A correlation in the Ising model with couplings of both signs in a field on the edge-decorated triangular lattice with two types of bond

The infinite edge-decorated triangular lattice has sites A, B, C and D in each cell (x,y). With a bare letter meaning cell 0, the bonds of type 1 are the translates of A–B, B–C(1,−1) and B–D; those of type 2 are the translates of A–B(−1,0), B–C and B–D(0,−1). Each site has a spin + or −, and δᵢⱼ is 1 for equal spins and 0 otherwise, while uᵢ is 1 for + and 0 for −. The Boltzmann weight has a factor (2/3)^δᵢⱼ for each bond of type 1, 3^δᵢⱼ for each bond of type 2 and 5^uᵢ for each site. Up to a shift of the energy's zero, that is H = −ΣJσᵢσⱼ − hΣσᵢ with βJ₁ = −0.203, βJ₂ = 0.549 and βh = 0.805. Bound ⟨δᵢⱼ⟩ on sites B and C, averaged over the lattice's symmetries, in any periodic Gibbs state.

Bounds are rounded outwards (lower ones down, upper ones up), and the gaps between them come from the printed numbers.

Averaging over lattice symmetries keeps a state Gibbs. In a Gibbs state any finite set of free sites has Boltzmann probabilities given its boundary (the Dobrushin–Lanford–Ruelle equations), but the boundary's distribution is unknown. So any quantity's average lies between its least and greatest conditional mean, and terms that average to zero by symmetry may be added to it first. The tables give these conditional means, with one boundary state for each distinct row of means, and in each ⟨X⟩ is the wanted average.

Let site 0 = B be free, with the boundary 1 = A, 2 = C(1,−1), 3 = D, 4 = A(1,0), 5 = C, 6 = D(0,−1). Take X = (δ₀₄ + δ₀₅ + δ₀₆)/3, Y = (u₁ + u₂ + u₃)/3 and V = (u₄ + u₅ + u₆)/3. By symmetry ⟨Y⟩ = ⟨V⟩.
boundary | odds +:− | X | Y | V | X − (1/5)(Y − V) | X + (1/29)(Y − V)
++++++ | 40:1 | 40/41 | 1 | 1 | 0.976 | 0.976
+++++− | 40:9 | 89/147 | 1 | 2/3 | 0.539 | 0.617
++++−− | 40:81 | 202/363 | 1 | 1/3 | 256/605 | 0.579
+++−−− | 40:729 | 729/769 | 1 | 0 | 0.748 | 0.9825
++−+++ | 90:1 | 90/91 | 2/3 | 1 | 1.056 | 0.978
++−++− | 10:1 | 7/11 | 2/3 | 2/3 | 0.636 | 0.636
++−+−− | 10:9 | 28/57 | 2/3 | 1/3 | 0.425 | 0.503
++−−−− | 10:81 | 81/91 | 2/3 | 0 | 0.757 | 0.913
+−−+++ | 405:2 | 405/407 | 1/3 | 1 | 1.128 | 0.972
+−−++− | 45:2 | 92/141 | 1/3 | 2/3 | 0.719 | 0.641
+−−+−− | 5:2 | 3/7 | 1/3 | 1/3 | 0.429 | 0.429
+−−−−− | 5:18 | 18/23 | 1/3 | 0 | 0.716 | 0.794
−−−+++ | 3645:8 | 0.9978 | 0 | 1 | 1.198 | 0.963
−−−++− | 405:8 | 0.6602 | 0 | 2/3 | 0.794 | 0.637
−−−+−− | 45:8 | 61/159 | 0 | 1/3 | 0.450 | 0.372
−−−−−− | 5:8 | 8/13 | 0 | 0 | 0.615 | 0.615
X − (1/5)(Y − V) is least at ++++−−, so ⟨X⟩ ≥ 256/605. X + (1/29)(Y − V) is greatest at +++−−−, so ⟨X⟩ ≤ 0.9825.

Let site 0 = A be free, with the boundary 1 = B, 2 = B(−1,0). Take X = δ₀₂, Y = u₁ and V = u₂. By symmetry ⟨Y⟩ = ⟨V⟩.
boundary | odds +:− | X | Y | V | X − (2/11)(Y − V) | X + (1/15)(Y − V)
++ | 10:1 | 10/11 | 1 | 1 | 0.909 | 10/11
+− | 10:9 | 9/19 | 1 | 0 | 0.292 | 0.540
−+ | 45:2 | 45/47 | 0 | 1 | 1.139 | 0.891
−− | 5:2 | 2/7 | 0 | 0 | 2/7 | 0.286
X − (2/11)(Y − V) is least at −−, so ⟨X⟩ ≥ 2/7. X + (1/15)(Y − V) is greatest at ++, so ⟨X⟩ ≤ 10/11.

Let sites 0 = B(−1,0) and 1 = A be free, with the boundary 2 = A(−1,0), 3 = C(0,−1), 4 = D(−1,0), 5 = C(−1,0), 6 = D(−1,−1), 7 = B. Take X = δ₀₁, Y = u₁, V = (u₅ + u₆)/2 and W = (u₂ + u₃ + u₄ + u₅ + u₆)/5. By symmetry ⟨Y⟩ = ⟨V⟩ and ⟨Y⟩ = ⟨W⟩.
boundary | odds ++:+−:−+:−− | X | Y | V | W | X + (27/55)(Y − V) − (3/79)(Y − W) | X + (2/7)(Y − V) − (2/9)(Y − W)
++++++ | 400:40:10:9 | 409/459 | 410/459 | 1 | 1 | 0.843 | 0.884
+++++− | 1800:80:45:18 | 0.9357 | 0.9496 | 1 | 1 | 0.913 | 0.9325
++++−+ | 400:40:90:81 | 37/47 | 490/611 | 1/2 | 4/5 | 0.935 | 0.873
++++−− | 1800:80:405:162 | 0.802 | 0.901 | 1/2 | 4/5 | 0.995 | 0.894
+++−−+ | 400:40:810:729 | 0.5705 | 0.6114 | 0 | 3/5 | 0.870 | 0.743
+++−−− | 1800:80:3645:1458 | 0.46656 | 0.77975 | 0 | 3/5 | 0.8425 | 0.649
++−+++ | 900:90:10:9 | 0.901 | 0.902 | 1 | 4/5 | 0.849 | 0.850
++−++− | 450:20:5:2 | 452/477 | 455/477 | 1 | 4/5 | 0.919 | 0.900
++−+−+ | 100:10:10:9 | 109/129 | 110/129 | 1/2 | 3/5 | 1.009 | 0.890
++−+−− | 450:20:45:18 | 36/41 | 495/533 | 1/2 | 3/5 | 1.076 | 0.927
++−−−+ | 100:10:90:81 | 181/281 | 190/281 | 0 | 2/5 | 0.966 | 0.776
++−−−− | 450:20:405:162 | 36/61 | 0.824 | 0 | 2/5 | 0.979 | 0.731
+−−+++ | 4050:405:20:18 | 0.9054 | 0.9059 | 1 | 3/5 | 0.848 | 0.811
+−−++− | 2025:90:10:4 | 0.953 | 0.956 | 1 | 3/5 | 0.918 | 0.861
+−−+−+ | 450:45:20:18 | 36/41 | 470/533 | 1/2 | 2/5 | 1.047 | 0.880
+−−+−− | 225:10:10:4 | 229/249 | 235/249 | 1/2 | 2/5 | 1.117 | 0.926
+−−−−+ | 50:5:20:18 | 68/93 | 70/93 | 0 | 1/5 | 1.080 | 0.823
+−−−−− | 225:10:90:36 | 261/361 | 315/361 | 0 | 1/5 | 1.126 | 0.823
−−−+++ | 36450:3645:80:72 | 0.907 | 0.908 | 1 | 2/5 | 0.843 | 0.768
−−−++− | 18225:810:40:16 | 0.955 | 0.957 | 1 | 2/5 | 0.913 | 0.819
−−−+−+ | 4050:405:80:72 | 0.895 | 0.896 | 1/2 | 1/5 | 1.063 | 0.853
−−−+−− | 2025:90:40:16 | 157/167 | 0.951 | 1/2 | 1/5 | 1.133 | 0.902
−−−−−+ | 450:45:80:72 | 522/647 | 530/647 | 0 | 0 | 1.178 | 0.859
−−−−−− | 225:10:40:16 | 241/291 | 265/291 | 0 | 0 | 1.241 | 0.886
X + (27/55)(Y − V) − (3/79)(Y − W) is least at +++−−−, so ⟨X⟩ ≥ 0.8425. X + (2/7)(Y − V) − (2/9)(Y − W) is greatest at +++++−, so ⟨X⟩ ≤ 0.9325.

Using every such identity gives a linear program for the boundary states' probabilities. Each row below adds one set of free sites, which replaces any that it contains. Gaps are relative to |⟨δᵢⱼ⟩ − 1/2|, the distance from random states, which is 0.373 at the last row's midpoint.
region added | unknowns | ⟨δᵢⱼ⟩ ≥ | ⟨δᵢⱼ⟩ ≤ | gap | time
each single site | 24 | 0.866 | 0.883 | 4.6% | 0.01 s
B(−1,0), A | 40 | 0.8725 | 0.8737 | 0.32% | <0.01 s
A, B | 80 | 0.87291 | 0.87351 | 0.16% | 0.03 s
B(−1,0), C(−1,0), A | 80 | 0.87304 | 0.87324 | 0.054% | 0.02 s
A, B, A(1,0) | 80 | 0.87307 | 0.87323 | 0.043% | 0.03 s
D(−1,−1), B(−1,0), C(−1,0), A | 60 | 0.87307 | 0.87321 | 0.038% | 0.02 s
D(0,−1), A, B, C, A(1,0) | 40 | 0.87309 | 0.87321 | 0.032% | 0.01 s
D(0,−1), C(1,−1), A, B, C, A(1,0) | 40 | 0.873102 | 0.873203 | 0.027% | 0.02 s
D(0,−1), C(1,−1), A, B, C, D, A(1,0) | 20 | 0.873102 | 0.873203 | 0.027% | 0.01 s
D(−1,0), A, B, C, D, B(−1,1), C(−1,1), A(0,1) | 164 | 0.873102 | 0.873203 | 0.027% | 0.4 s

In row 9, the range is [0.8658, 0.9417] from one region and its own symmetries alone, [0.8728, 0.8733] with identities between single sites and [0.8731, 0.8733] with those between pairs. With the weight (2/3)^(δᵢⱼ) changed to w^(δᵢⱼ), row 9 gives [0.7623, 0.7883] at w = 1/3, [0.8272, 0.8296] at w = 1/2, [0.8988, 0.8989] at w = 4/5 and [0.9097, 0.9098] at w = 7/8.